Is the CCSD density matrix that of any state? FNB⁻ with N–F at 2 Å, (8e, 7o)

The model geometry is Cs, with these bond lengths in Å: B–N 1.31; N–F 1.36. Angle: F–N–B 150°. From there N–F is set to 2 Å, the pieces moving rigidly. H is the Coulomb Hamiltonian of 8 electrons in the 7 natural orbitals of a ¹A′ CASSCF/cc-pVDZ solution, with 7 inner orbitals (6 a′, 1 a″) kept full. This finite model is defined by its integrals in double precision, and its lower bounds say nothing about the continuum.

Orbitals (Cs labels; main atomic weights):
1 (a′): σ(B–N, N–F); N 2p 48%, B 2s 22%
2 (a′): in-plane π(B–N); N 2p 64%, B 2p 34%
3 (a″): π(B–N); N 2p 65%, B 2p 35%
4 (a′): nonbonding; F 2p 51%, B 2s 24%
5 (a′): mixed; F 2p 35%, N 2p 27%, B 2p 19%
6 (a″): π*(B–N); B 2p 63%, N 2p 35%
7 (a′): in-plane π*(B–N); B 2p 63%, N 2p 35%

The determinant Φ with occupations |2222000⟩ lies at −178.2772 hartree. E is H's lowest singlet eigenvalue, in millihartree (mEh) from there, and −E will be called the correlation energy. Which positivity conditions do the CCSD moments break, and does that take the CCSD energy below E?

Energy bounds are rounded outwards (lower ones down, upper ones up), and the Hartree–Fock, MP2, CCSD and CCSD(T) energies towards E. The bounds' gaps, and the percentages that follow, come from the printed numbers.

⟨H⟩ is linear in the one- and two-electron density matrices (the moments), so its minimum under conditions that every state obeys is a lower bound, here certified in interval arithmetic. The minimizing moments are called the optimum. With annihilators a, occupations n = a†a and their total N, ⟨B†B⟩ ≥ 0 for any linear combination B of monomials aa (D), a†a† (Q) or a†a (G). For aaa (T1) or a†aa (T2), the three-electron terms cancel in ⟨B†B + BB†⟩ ≥ 0. The moments are spin-invariant, and obey the sum rules ⟨X(N − 8)⟩ = ⟨XS_z⟩ = 0 for X = 1 or a†a.

Full CI (260 ¹A′ functions) gives a state Ψ with the leading weights |2222000⟩ 0.733, |2220200⟩ 0.154, |1212110⟩ 0.014, |2112011⟩ 0.013, |1122101⟩ 0.013, |2202020⟩ 0.011. Ψ proves E ≤ −226.343 and is numerically exact, so a lower bound's gap to that is its own slack. MP2, CCSD (iterated from the CISD amplitudes) and CCSD(T) are floating-point values for the same H, on the restricted Hartree–Fock solution that Φ relaxes to. Its HOMO–LUMO gap is 0.35 hartree. In mEh from Φ, it lies at −37.704, MP2 at −160.219, CCSD at −209.535 and CCSD(T) at −224.990.

The CCSD moments are symmetrized matrix elements between its left (Λ) and right states. They obey the sum rules and give its energy, but since the two states differ, squares need not be positive. Like the optima, they are uncertified. In this selection, n with no arrow counts both spins, and S is an orbital's spin.
rounded mean of | Ψ | CCSD | DQG+T1+T2 | DQG
n₁ | 1.939 | 1.933 | 1.936 | 1.919
n₂ | 1.924 | 1.937 | 1.920 | 1.893
n₃ | 1.919 | 1.934 | 1.915 | 1.886
n₄ | 1.641 | 1.764 | 1.640 | 1.637
n₅ | 0.407 | 0.293 | 0.411 | 0.457
n₆ | 0.087 | 0.073 | 0.091 | 0.105
n₇ | 0.082 | 0.067 | 0.086 | 0.102
a†₅↑a†₅↓a₄↓a₄↑ | −0.355 | −0.294 | −0.353 | −0.338
a†₆↑a†₆↓a₃↓a₃↑ | −0.125 | −0.117 | −0.127 | −0.132
a†₇↑a†₇↓a₂↓a₂↑ | −0.120 | −0.107 | −0.122 | −0.133
S₃·S₆ | −0.022 | −0.019 | −0.021 | −0.024
S₂·S₇ | −0.021 | −0.019 | −0.020 | −0.022

An eigenvalue is the least value of a condition's mean square over B with coefficients of norm 1. For the CCSD moments:
condition | eigenvalue | its operator B
D | −0.00076 | 0.63 a₆↓a₅↑ + 0.63 a₆↑a₅↓ − 0.29 a₇↓a₆↑ − 0.29 a₇↑a₆↓ − 0.10 a₆↓a₂↑ + …
Q | −0.0014 | 0.51 a†₄↑a†₄↓ − 0.41 a†₃↑a†₃↓ + 0.36 a†₁↑a†₁↓ − 0.32 a†₁↑a†₂↓ + 0.32 a†₁↓a†₂↑ + …
G | −0.0037 | 0.43 a†₁↑a₅↑ + 0.43 a†₁↓a₅↓ − 0.36 a†₃↑a₆↑ − 0.36 a†₃↓a₆↓ − 0.29 a†₂↑a₇↑ + …
T1 | −0.0017 | 0.57 a₆↑a₅↓a₁↑ − 0.48 a₆↑a₅↑a₁↓ − 0.35 a₆↑a₅↑a₄↓ + 0.33 a₆↑a₅↓a₄↑ − 0.32 a₅↓a₅↑a₃↑ + …
T2 | −0.0056 | 0.37 n₅↓a₅↑ + 0.26 n₆↓a₅↑ + 0.25 a†₃↑a₆↑a₁↑ + 0.24 a†₅↓a₄↓a₄↑ + 0.24 n₇↓a₅↑ + …

CCSD violates D, for example on orbitals 2 [in-plane π(B–N)], 3 [π(B–N)], 6 [π*(B–N)] and 7 [in-plane π*(B–N)]. Take B₁ = a₃↑a₂↑, B₂ = a₆↑a₂↑ and B₃ = a₇↑a₆↑.
rounded mean of | Ψ | CCSD
B₁†B₁ = n₂↑n₃↑ | 0.92680 | 0.93833
B₂†B₂ = n₂↑n₆↑ | 0.03717 | 0.03251
B₃†B₃ = n₆↑n₇↑ | 0.00527 | 0.00285
B₁†B₂ = n₂↑a†₃↑a₆↑ | −0.00106 | 0.01432
B₁†B₃ = a†₂↑a†₃↑a₇↑a₆↑ | 0.04885 | 0.05193
B₂†B₃ = −n₆↑a†₂↑a₇↑ | −0.00101 | −0.00198
For B = B₁ − B₂ − 16B₃, the last column gives ⟨B†B⟩ = 0.93833 + 0.03251 + 256×0.00285 − 2×0.01432 − 32×0.05193 − 32×0.00198 = −0.05332, against 0.71969 in Ψ.

CCSD violates Q, for example on orbitals 2 [in-plane π(B–N)], 3 [π(B–N)], 5 [mixed], 6 [π*(B–N)] and 7 [in-plane π*(B–N)]. Take B₁ = a†₆↑a†₇↑, B₂ = a†₃↑a†₅↑ and B₃ = a†₂↑a†₃↑.
rounded mean of | Ψ | CCSD
B₁†B₁ = (1−n₆↑)(1−n₇↑) = 1 − n₆↑ − n₇↑ + n₆↑n₇↑ | 0.9208 | 0.9330
B₂†B₂ = (1−n₃↑)(1−n₅↑) = 1 − n₃↑ − n₅↑ + n₃↑n₅↑ | 0.0269 | 0.0288
B₃†B₃ = (1−n₂↑)(1−n₃↑) = 1 − n₂↑ − n₃↑ + n₂↑n₃↑ | 0.0051 | 0.0030
B₁†B₂ = a₇↑a₆↑a†₃↑a†₅↑ = a†₃↑a†₅↑a₇↑a₆↑ | 0.0015 | −0.0023
B₁†B₃ = a₇↑a₆↑a†₂↑a†₃↑ = a†₂↑a†₃↑a₇↑a₆↑ | 0.0488 | 0.0519
B₂†B₃ = (1 − n₃↑)a†₂↑a₅↑ | 0.0006 | 0.0039
For B = B₁ + 2B₂ − 15B₃, the last column gives ⟨B†B⟩ = 0.9330 + 4×0.0288 + 225×0.0030 − 4×0.0023 − 30×0.0519 − 60×0.0039 = −0.0770, against 0.6819 in Ψ.

CCSD violates G, for example on orbitals 2 [in-plane π(B–N)], 3 [π(B–N)], 5 [mixed], 6 [π*(B–N)] and 7 [in-plane π*(B–N)]. Take B₁ = a†₇↑a₃↓, B₂ = a†₅↑a₆↓ and B₃ = a†₂↑a₆↓.
rounded mean of | Ψ | CCSD
B₁†B₁ = n₃↓(1−n₇↑) = n₃↓ − n₃↓n₇↑ | 0.92753 | 0.93929
B₂†B₂ = (1−n₅↑)n₆↓ = n₆↓ − n₅↑n₆↓ | 0.02455 | 0.02768
B₃†B₃ = (1−n₂↑)n₆↓ = n₆↓ − n₂↑n₆↓ | 0.00904 | 0.00615
B₁†B₂ = a†₃↓a₇↑a†₅↑a₆↓ = −a†₃↓a†₅↑a₇↑a₆↓ | −0.00276 | 0.00374
B₁†B₃ = a†₃↓a₇↑a†₂↑a₆↓ = a†₂↑a†₃↓a₇↑a₆↓ | 0.07812 | 0.07523
B₂†B₃ = −n₆↓a†₂↑a₅↑ | −0.00064 | −0.00321
For B = B₁ − 2B₂ − 12B₃, the last column gives ⟨B†B⟩ = 0.93929 + 4×0.02768 + 144×0.00615 − 4×0.00374 − 24×0.07523 − 48×0.00321 = −0.03895, against 0.43293 in Ψ.

CCSD violates T1, for example on orbitals 1 [σ(B–N, N–F)], 2 [in-plane π(B–N)], 4 [nonbonding], 5 [mixed] and 7 [in-plane π*(B–N)]. Take B₁ = a₄↑a₂↑a₁↑, B₂ = a₇↑a₄↑a₁↑, B₃ = a₇↑a₅↑a₁↑ and B₄ = a₇↑a₅↑a₄↑ (braces are anticommutators).
rounded mean of | Ψ | CCSD
{B₁†, B₁} = n₁↑n₂↑n₄↑ + (1−n₁↑)(1−n₂↑)(1−n₄↑) = 1 − n₁↑ − n₂↑ − n₄↑ + n₁↑n₂↑ + n₁↑n₄↑ + n₂↑n₄↑ | 0.76351 | 0.81867
{B₂†, B₂} = n₁↑n₄↑n₇↑ + (1−n₁↑)(1−n₄↑)(1−n₇↑) | 0.02560 | 0.02585
{B₃†, B₃} = n₁↑n₅↑n₇↑ + (1−n₁↑)(1−n₅↑)(1−n₇↑) | 0.01025 | 0.00446
{B₄†, B₄} = n₄↑n₅↑n₇↑ + (1−n₄↑)(1−n₅↑)(1−n₇↑) | 0.00526 | 0.00285
{B₁†, B₂} = −[n₁↑n₄↑ − (1−n₁↑)(1−n₄↑)]a†₂↑a₇↑ = (1 − n₁↑ − n₄↑)a†₂↑a₇↑ | −0.00640 | −0.01014
{B₁†, B₃} = [n₁↑ + (1−n₁↑)]a†₂↑a†₄↑a₇↑a₅↑ = a†₂↑a†₄↑a₇↑a₅↑ | −0.00443 | −0.01710
{B₁†, B₄} = [n₄↑ + (1−n₄↑)]a†₁↑a†₂↑a₇↑a₅↑ = a†₁↑a†₂↑a₇↑a₅↑ | −0.03264 | −0.02540
{B₂†, B₃} = [n₁↑n₇↑ − (1−n₁↑)(1−n₇↑)]a†₄↑a₅↑ = −(1 − n₁↑ − n₇↑)a†₄↑a₅↑ | 0.00223 | 0.00056
{B₂†, B₄} = −[n₄↑n₇↑ − (1−n₄↑)(1−n₇↑)]a†₁↑a₅↑ = (1 − n₄↑ − n₇↑)a†₁↑a₅↑ | −0.00059 | 0.00247
{B₃†, B₄} = [n₅↑n₇↑ − (1−n₅↑)(1−n₇↑)]a†₁↑a₄↑ = −(1 − n₅↑ − n₇↑)a†₁↑a₄↑ | −0.00153 | −0.00235
For B = B₁ − 2B₂ + 13B₃ + 19B₄, the last column gives ⟨B†B + BB†⟩ = 0.81867 + 4×0.02585 + 169×0.00446 + 361×0.00285 + 4×0.01014 − 26×0.01710 − 38×0.02540 − 52×0.00056 − 76×0.00247 − 494×0.00235 = −0.04232, against 2.34018 in Ψ.

The lower bounds L are:
conditions | L | gap over −E | seconds
DQ | −921.814 | 307% | 0.2
DQG | −247.739 | 9.5% | 0.3
DQG+T1 | −234.978 | 3.8% | 0.5
DQG+T1+T2 | −228.288 | 0.86% | 3.3
Each comes with an identity ⟨H⟩ − L = a sum of squares, which holds for any moments that obey the sum rules. Split by condition, the certificates found give, in mEh:
certificate | moments | D | Q | G | T1 | T2 | rounding | ⟨H⟩ − L
DQ | Ψ | 164.155 | 531.314 | – | – | – | 0.002 | 695.471
DQ | CCSD | 168.551 | 543.729 | – | – | – | −0.001 | 712.279
DQG | Ψ | 3.117 | 4.198 | 14.080 | – | – | 0.001 | 21.396
DQG | CCSD | 3.503 | 5.131 | 29.571 | – | – | −0.001 | 38.204
DQG+T1 | Ψ | 0.445 | 1.211 | 3.768 | 3.210 | – | 0.001 | 8.635
DQG+T1 | CCSD | 0.381 | 3.110 | 15.952 | 6.001 | – | −0.001 | 25.443
DQG+T1+T2 | Ψ | 0.000 | 0.089 | 0.679 | 0.074 | 1.102 | 0.001 | 1.945
DQG+T1+T2 | CCSD | 0.000 | 0.614 | 5.627 | 0.835 | 11.677 | 0.000 | 18.753

CCSD is at least 16.808 mEh above E (about 7.4% of −E), although no state has its moments. CCSD(T) is at least 1.353 mEh above E (about 0.60% of −E). MP2 is at least 66.124 mEh above E (about 29% of −E).